Model of an ion on its third red and first blue sidebands with a Kerr term: bounds on ⟨a†a⟩

A doublet (σz = ±1, σ₊ = σ₋† = |↑⟩⟨↓|) couples to an untruncated oscillator a. In units of a's quantum,
H = a†a + 0.5σz + 0.5a†²a² + 0.15(a³σ₊ + a†³σ₋) + 0.8(a†σ₊ + aσ₋).
Enclose ⟨a†a⟩ in the lowest of the states that H connects to |0,↓⟩ (no quanta).

Bounds are rounded outwards (lower ones down, upper ones up), and pivots are rounded down. Widths come from the printed numbers.

a³σ₊ annihilates |0,↓⟩, and a†σ₊ and a†³σ₋ alternately generate |0,↓⟩, |1,↑⟩, |4,↓⟩, |5,↑⟩, |8,↓⟩, …. In this chain d(n) = ⟨n|H|n⟩ and β(n) = ⟨n−1|H|n⟩², counting sites from 0.
|4j,↓⟩: d(2j) = 4j − 0.5 + 0.5(4j)(4j−1) = 8j² + 2j − 0.5, β(2j) = 0.0225(4j)(4j−1)(4j−2).
|4j+1,↑⟩: d(2j+1) = (4j+1) + 0.5 + 0.5(4j+1)(4j) = 8j² + 6j + 1.5, β(2j+1) = 0.64(4j+1).
Thus d = −0.5, 1.5, 9.5, 15.5, 35.5, 45.5, 77.5, 91.5, … and β = 0, 0.64, 0.54, 3.2, 7.56, 5.76, 29.7, 8.32, ….

The lowest state is a trial state for H + εa†a, whose lowest level therefore obeys E(ε) ≤ E(0) + ε⟨a†a⟩. So E(0) is needed from above, and E(±ε) from below. The state ψ = (200, −72, 5, −1) has Σψ² = 45210 and Σdψ² = −20000 + 7776 + 237.5 + 15.5 = −11971, and the links subtract 2(14400√0.64 + 360√0.54 + 5√3.2) ≥ 23586.9, so ⟨H⟩ ≤ (−11971 − 23586.9)/45210 ≤ −0.7865. Its own value of a†a, (5184 + 100 + 5)/45210 ≈ 0.117, is no bound.

For ε = 0.05, d(2j) = 8j² + 2.2j − 0.5 and d(2j+1) = 8j² + 6.2j + 1.55. For any weight q > 0, a link can lower the energy by at most qψ(n)² + (β/q)ψ(n−1)², by a completed square. So H ≥ diag R, with R(n) = d(n) − q(n) − β(n+1)/q(n+1) and q(0) = 0. The weights q(2j) = 0.5(4j)(4j−1) and q(2j+1) = 3.2(4j+1) give
R(2j) = 8j² + 2.2j − 0.5 − 0.5(4j)(4j−1) − 0.2 = 4.2j − 0.7,
R(2j+1) = 8j² + 6.2j + 1.55 − 3.2(4j+1) − 0.045(4j+2) = 8j² − 6.78j − 1.74.
Beyond site 3, R(n) ≥ R(4) = 7.7 ≥ x = −0.781, so there the pivots of H − x, eliminated inwards by p(n) = d(n) − x − β(n+1)/p(n+1), are at least q(n). From q(4) = 28, rounding down:
p(3): 16.531 − 7.56/28 → 16.261
p(2): 10.481 − 3.2/16.261 → 10.2842
p(1): 2.331 − 0.54/10.2842 → 2.2784
p(0): 0.281 − 0.64/2.2784 → 0.0001
All are positive, so E(0.05) ≥ −0.781.

For ε = −0.05, d(2j) = 8j² + 1.8j − 0.5 and d(2j+1) = 8j² + 5.8j + 1.45. The same q gives R(2j) = 3.8j − 0.7 and R(2j+1) = 8j² − 7.18j − 1.84. Beyond site 3, R(n) ≥ R(4) = 6.9 ≥ x = −0.7927, and from q(4) = 28:
p(3): 16.0427 − 7.56/28 → 15.7727
p(2): 10.0927 − 3.2/15.7727 → 9.8898
p(1): 2.2427 − 0.54/9.8898 → 2.188
p(0): 0.2927 − 0.64/2.188 → 0.0001
So E(−0.05) ≥ −0.7927.

Hence ⟨a†a⟩ ≥ (−0.781 + 0.7865)/0.05 = 0.11 and ⟨a†a⟩ ≤ (−0.7865 + 0.7927)/0.05 = 0.124. With more digits in the energies, and ⟨a†a⟩ ≈ 0.116 as the scale:
last site kept | ε | lower | upper | width/⟨a†a⟩
1 | ±0.1 | 0.01 | 4.90 | 42
1 | ±0.01 | −0.91 | 3.94 | 42
1 | ±0.001 | −10.1 | 10.3 | 176
3 | ±0.1 | 0.1119 | 0.1206 | 0.075
3 | ±0.01 | 0.1155 | 0.1168 | 0.011
3 | ±0.001 | 0.1140 | 0.1182 | 0.036
5 | ±0.1 | 0.1120 | 0.1206 | 0.074
5 | ±0.01 | 0.11570 | 0.11656 | 0.0074
5 | ±0.001 | 0.116083 | 0.116170 | 7.5e-4

The curvature −E″(0) ≈ 0.085 adds about 0.085|ε| to the width at small ε, while errors in the energies are divided by |ε|. From the row with last site 5 and ε = ±0.001, 0.116083 ≤ ⟨a†a⟩ ≤ 0.116170.